Weighted clusters for the spin-1/2 XXZ model on the stacked Cairo pentagonal lattice, J = (1, 1, 1, 1), Δ = 2

Spins 1/2 sit on the infinite stacked Cairo pentagonal lattice (identical layers directly above each other). Its 3D cell has six sites (A1, A2, B1 to B4), and B2(0,−1,0) is B2 shifted by (0,−1,0) cells. Each cell's 16 bonds form four symmetry classes:
class 1, J₁ = 1: A1–B1, A1–B2(0,−1,0), A1–B3, A1–B4, A2–B1(1,0,0), A2–B2, A2–B3, A2–B4(1,1,0) (in a layer, making sheets)
class 2, J₂ = 1: B1–B2, B3–B4(1,0,0) (in a layer, making dimers)
class 3, J₃ = 1: A1–A1(0,0,1), A2–A2(0,0,1) (between layers, making chains)
class 4, J₄ = 1: B1–B1(0,0,1), B2–B2(0,0,1), B3–B3(0,0,1), B4–B4(0,0,1) (between layers, making chains)
H = Σ J (SˣᵢSˣⱼ + SʸᵢSʸⱼ + Δ SᶻᵢSᶻⱼ) counts each bond once, with Δ = 2 and ħ = 1. Bound the ground-state energy per site, e.

Bounds are rounded outwards (lower ones down, upper ones up). Unless stated otherwise, gaps and percentages come from the printed numbers.

Let t₁, t₂, t₃, t₄ be the means of ⟨SˣSˣ + SʸSʸ⟩ over each class and z₁, z₂, z₃, z₄ those of ⟨SᶻSᶻ⟩ over each class. Then e = (4/3)t₁ + (1/3)t₂ + (1/3)t₃ + (2/3)t₄ + (8/3)z₁ + (2/3)z₂ + (2/3)z₃ + (4/3)z₄. One bond splits by its total Sᶻ, with levels −1, 0, 0.5. Term by term, e ≥ −(8/3) × 1 > −2.6667.

Any state bounds e from above. These repeat a unit along the given cell vectors, perhaps with commuting or disjoint gates on top, so that interval arithmetic can evaluate them on the infinite lattice.
optimized unit | repeated by | e ≤
twelve unentangled spins | (1,0,0) (0,1,1) (0,0,2) | −1 + 10⁻⁶
twelve spins with 32 commuting gates exp(−iθSᶻSᶻ), one a bond, in local axes | (1,0,0) (0,1,1) (0,0,2) | −1.0926
one 12-site cluster | (1,0,0) (0,1,1) (0,0,2) | −1.0581
two 12-site clusters joined by six 4-site gates | (1,0,2) (1,0,−2) (0,1,2) | −1.0904

For Anderson's cluster bound, spread one cell's total couplings, 8 for t₁, 2 for t₂, 2 for t₃, 4 for t₄, 16 for z₁, 4 for z₂, 4 for z₃ and 8 for z₄, over the matching terms in a cluster, to make an operator W. Averaged over its symmetry copies, ⟨W⟩ = 6e in the ground state, so e ≥ λ/6 for its lowest eigenvalue λ. The weights can be tuned, and other terms added with weights that cancel over equivalent places, since neither changes that average. These are five of 38 clusters tried with tuned weights, each the best trade-off of bound and simplicity in its size range, except IV, picked as a weaker contrast:
I, B1 with its five neighbours and two further sites: B1, B2, A2(−1,0,0), B1(0,0,1), B1(0,0,−1), A1, A2(−1,0,1), A2(−1,0,−1)
II, a class-1 bond with seven of its nine neighbours and one further site: A1, B1, B2, B4, A1(0,0,1), A1(0,0,−1), A2(−1,0,0), B1(0,0,1), B1(0,0,−1), B3(−1,0,0)
III, a class-1 bond with eight of its nine neighbours and two further sites: A1, B1, B2, B3, B4, A1(0,0,1), A1(0,0,−1), B1(0,0,1), B1(0,0,−1), A2(−1,0,0), B3(−1,0,0), A2
IV, a square with eight of its twelve neighbours: B1, B2, B2(0,0,1), B1(0,0,1), A1, A2, A1(0,1,0), A1(0,0,1), A2(−1,0,0), A2(0,0,1), A1(0,1,1), A2(−1,0,1)
V, a class-1 bond with its nine neighbours and two further sites: A1, B1, B2, B3, B4, A1(0,0,1), A1(0,0,−1), B1(0,0,1), B1(0,0,−1), A2(−1,0,0), B2(0,−1,0), B3(−1,0,0), A2

The table has certified lower bounds on e, with the number of free weights in brackets. The gap is from a row's best bound to the best trial state's energy, relative to that energy's magnitude, 1.0926.
cluster | sites | bonds by class | equal weights | tuned weights | added pair terms | added four-site terms | gap | seconds
I | 8 | 4+1+2+2 | −1.5490 | −1.4715 (4) | −1.4636 (10) | −1.4631 (48) | 34% | 1
II | 10 | 6+2+2+2 | −1.4384 | −1.2632 (10) | −1.2111 (30) | not run | 11% | 1
III | 12 | 9+2+2+2 | −1.3761 | −1.2333 (16) | −1.1905 (52) | not run | 9.0% | 4
IV | 12 | 8+2+4+2 | −1.5020 | none free | −1.3683 (4) | not run | 25% | 2
V | 13 | 10+2+2+2 | −1.3694 | −1.2259 (18) | −1.1791 (70) | not run | 7.9% | 24
On V, tuned weights close 52% of the gap from −1.3694 and added pair terms 17%. The 10 sites of II beat the 12 of IV by 0.1572.

Number the sites of II from 1 to 10. Each row's terms share its weight evenly.
for | terms | equal weight | mean in a ground state of that W | tuned weight
t₁ | 1–2 | 4/3 | −0.095 | 3.24
t₁ | 1–4 | 4/3 | −0.242 | 1.23
t₁ | 2–7 | 4/3 | −0.044 | 2.51
t₁ | 5–8, 6–9 | 8/3 | −0.256 | 0.75
t₁ | 7–10 | 4/3 | −0.484 | 0.27
t₂ | 2–3 | 1 | −0.142 | 1.8
t₂ | 4–10 | 1 | −0.050 | 0.2
t₃ | 1–5, 1–6 | 2 | −0.110 | 2
t₄ | 2–8, 2–9 | 4 | −0.166 | 4
z₁ | 1–2 | 8/3 | −0.174 | 5.72
z₁ | 1–4 | 8/3 | −0.225 | 3.92
z₁ | 2–7 | 8/3 | −0.042 | 4.36
z₁ | 5–8, 6–9 | 16/3 | −0.228 | −1.05
z₁ | 7–10 | 8/3 | −0.245 | 3.05
z₂ | 2–3 | 2 | −0.205 | 0.94
z₂ | 4–10 | 2 | 0.012 | 3.06
z₃ | 1–5, 1–6 | 4 | −0.182 | 4
z₄ | 2–8, 2–9 | 8 | −0.195 | 8
Equal weights let t₁ be −0.484 on 7–10 but −0.044 on the equivalent 2–7. Tuning gives these two terms the weights 0.27 and 2.5, and both means become −0.169 in a mixture of the tuned W's lowest states. For total Sᶻ = 0, 1, 2, 3, 4, W's lowest levels are −7.5801, −7.5778, −7.5694, −6.1202, −2.7274, and no other sector goes below the least of them. With these rounded weights, interval Cholesky factorization proves W ≥ −7.5801, so e ≥ −1.2634. The table's −1.2632 comes from a separate certificate, with the weights tuned to seven decimals.

That optimum still tells apart operators that the lattice makes equivalent. Added terms equalize the sets (a), (b) and (c) in turn, each the best of up to four tried, using seven of the 20 further free weights.
set | added terms | mean just before its turn | weight
(a) | Sᶻ₁Sᶻ₃ | 0.110 | 1.85
(a) | Sᶻ₁Sᶻ₁₀ | 0.024 | −1.5
(a) | Sᶻ₃Sᶻ₇ | 0.102 | 1.93
(a) | Sᶻ₄Sᶻ₇ | 0.019 | −2.28
(b) | SˣSˣ + SʸSʸ on 1–3 | 0.090 | 0.74
(b) | SˣSˣ + SʸSʸ on 1–10 | 0.020 | −0.25
(b) | SˣSˣ + SʸSʸ on 3–7 | 0.161 | 0.47
(b) | SˣSˣ + SʸSʸ on 4–7 | −0.021 | −0.96
(c) | Sᶻ₃Sᶻ₄ | −0.038 | −0.1
(c) | Sᶻ₃Sᶻ₁₀ | 0.017 | 0.1
The 18 earlier weights are now 3.23, 1.2, 2.53, 1.01, 0.03, 2.04, −0.04, 2, 4, 6.79, 2.53, 5.84, −0.25, 1.09, 4.17, −0.17, 4, 8. With this rounding, W ≥ −7.2867, so e ≥ −1.2145, a gain of 0.0489. With unrounded weights, the three steps bring 66.1%, 32.4% and 1.5% of the gain. The table's −1.2111 comes from a separate certificate, with all 30 free weights tuned to seven decimals.

The best lower bound is the table's entry for V with added pair terms, whose certificate isn't printed. So −1.1791 ≤ e ≤ −1.0926, which is 0.0926 to 0.1791 below the unentangled state's −1.
uncertified mean | optimum of cluster V | best trial state | difference × coefficient in e
t₁ | −0.1031 | −0.0534 | 0.0663
t₂ | −0.1416 | −0.0732 | 0.0228
t₃ | −0.1738 | −0.0727 | 0.0337
t₄ | −0.1530 | −0.0803 | 0.0485
z₁ | −0.1175 | −0.1167 | 0.0021
z₂ | −0.1931 | −0.2270 | −0.0226
z₃ | −0.1873 | −0.2280 | −0.0271
z₄ | −0.2007 | −0.2286 | −0.0372
The last column adds up to 0.0865, which is cluster V's gap.

Retuning cluster III, without added terms, at other values of Δ gives these bounds, beside some of its uncertified means:
Δ | e ≥ | z₁ | z₂ | z₃ | z₄
0.5 | −0.7568 | −0.07 | −0.06 | −0.07 | −0.09
1 | −0.8778 | −0.10 | −0.09 | −0.12 | −0.13
1.5 | −1.0422 | −0.12 | −0.12 | −0.15 | −0.16
2.5 | −1.4432 | −0.14 | −0.15 | −0.20 | −0.20
3 | −1.6642 | −0.14 | −0.16 | −0.21 | −0.21
4 | −2.1256 | −0.14 | −0.17 | −0.23 | −0.23
Used as a trial state at another Δ, the original ground state has energy e + ((4/3)z₁ + (1/3)z₂ + (1/3)z₃ + (2/3)z₄)(Δ − 2), which can't be below that row's bound. Since e ≤ −1.0926, Δ = 4 gives (4/3)z₁ + (1/3)z₂ + (1/3)z₃ + (2/3)z₄ ≥ (−2.1256 + 1.0926)/2 ≥ −0.517 and Δ = 0.5 gives (4/3)z₁ + (1/3)z₂ + (1/3)z₃ + (2/3)z₄ ≤ (−0.7568 + 1.0926)/(−1.5) ≤ −0.223.